A particle in a wavy disc with the harmonics 2 and 4

A hard wall follows (1.5ρ cos t, ρ sin t), with ρ = 1 + 0.2 cos 2t + 0.05 cos 4t. Bound the lowest eigenvalue λ of the continuum −∇² inside.

Bounds, including those on the sums u and v, are rounded outwards (lower ones down, upper ones up). Percentages come from the printed bounds.

The area is 1.531875π, so Faber–Krahn gives λ ≥ 3.775. In polar coordinates, these two sums solve −∇²ψ = k²ψ exactly, for k = 2.21 and 2.26:

u = J₀(2.21r) + 0.94 J₂(2.21r) cos 2θ + 0.64 J₄(2.21r) cos 4θ − 1.9 J₆(2.21r) cos 6θ
v = J₀(2.26r) + 0.9 J₂(2.26r) cos 2θ + 0.53 J₄(2.26r) cos 4θ − 1.9 J₆(2.26r) cos 6θ

Along the part of the wall that symmetry doesn't repeat, with each term rounded to four decimals and left out if that gives zero:

t | r, θ | u on the wall | v on the wall
0° | 1.875, 0.0° | −0.3838 + 0.3068 + 0.1933 − 0.1102 = 0.0061 | −0.3711 + 0.2697 + 0.1671 − 0.1222 = −0.0565
7.5° | 1.846, 5.0° | −0.3907 + 0.3182 + 0.1761 − 0.0886 = 0.0150 | −0.3803 + 0.2823 + 0.1524 − 0.0983 = −0.0439
15° | 1.764, 10.1° | −0.4019 + 0.3425 + 0.1293 − 0.0402 = 0.0297 | −0.3981 + 0.3104 + 0.1124 − 0.0448 = −0.0201
22.5° | 1.641, 15.4° | −0.3942 + 0.3555 + 0.0678 + 0.0026 = 0.0317 | −0.3997 + 0.3297 + 0.0594 + 0.0030 = −0.0076
30° | 1.496, 21.1° | −0.3458 + 0.3331 + 0.0113 + 0.0214 = 0.0200 | −0.3609 + 0.3148 + 0.0100 + 0.0240 = −0.0121
37.5° | 1.348, 27.1° | −0.2529 + 0.2672 − 0.0261 + 0.0199 = 0.0081 | −0.2754 + 0.2562 − 0.0231 + 0.0224 = −0.0199
45° | 1.211, 33.7° | −0.1319 + 0.1689 − 0.0416 + 0.0108 = 0.0062 | −0.1585 + 0.1637 − 0.0370 + 0.0122 = −0.0196
52.5° | 1.095, 41.0° | −0.0074 + 0.0570 − 0.0406 + 0.0027 = 0.0117 | −0.0353 + 0.0556 − 0.0363 + 0.0031 = −0.0129
60° | 1.002, 49.1° | 0.1018 − 0.0535 − 0.0300 − 0.0017 = 0.0166 | 0.0743 − 0.0524 − 0.0268 − 0.0019 = −0.0068
67.5° | 0.934, 58.1° | 0.1872 − 0.1528 − 0.0148 − 0.0027 = 0.0169 | 0.1606 − 0.1502 − 0.0133 − 0.0030 = −0.0059
75° | 0.887, 68.1° | 0.2472 − 0.2332 + 0.0009 − 0.0013 = 0.0136 | 0.2216 − 0.2298 + 0.0008 − 0.0015 = −0.0089
82.5° | 0.859, 78.8° | 0.2826 − 0.2866 + 0.0128 + 0.0007 = 0.0095 | 0.2577 − 0.2827 + 0.0115 + 0.0008 = −0.0127
90° | 0.850, 90.0° | 0.2943 − 0.3054 + 0.0174 + 0.0016 = 0.0079 | 0.2696 − 0.3013 + 0.0156 + 0.0018 = −0.0143

A fine grid with a bound on the second derivative proves u ≥ 0.0056 and v ≤ −0.0055 on the whole wall. As v(0) = 1, a nodal domain of v lies inside, so λ ≤ 2.26² = 5.1076. If u were negative somewhere inside, that nodal domain would have the level 2.21², and so by Faber–Krahn an area of at least 1.184π. For r ≤ 0.6, |Jₘ(x)| ≤ (x/2)ᵐ/m! gives u ≥ J₀(1.326) − 0.212 > 0. The remaining area 1.171875π is too small. So u is positive, and by Barta λ ≥ 2.21² = 4.8841. Linear programs for the coefficients, which must leave a margin for the gaps in the grid, give:

highest order | lower | upper | gap/upper | time
0 | 1.64 | none found | – | 0.1 s
2 | 4.52 | 5.30 | 15% | 0.4 s
4 | 4.86 | 5.15 | 5.6% | 0.5 s
8 | 4.981 | 5.013 | 0.64% | 0.6 s
14 | 4.9923 | 5.0005 | 0.16% | 0.9 s
22 | 4.9929 | 4.9999 | 0.14% | 1.3 s
34 | 4.9929 | 4.9998 | 0.14% | 1.6 s

The best lower bound, 4.9929, beats Faber–Krahn by 32%.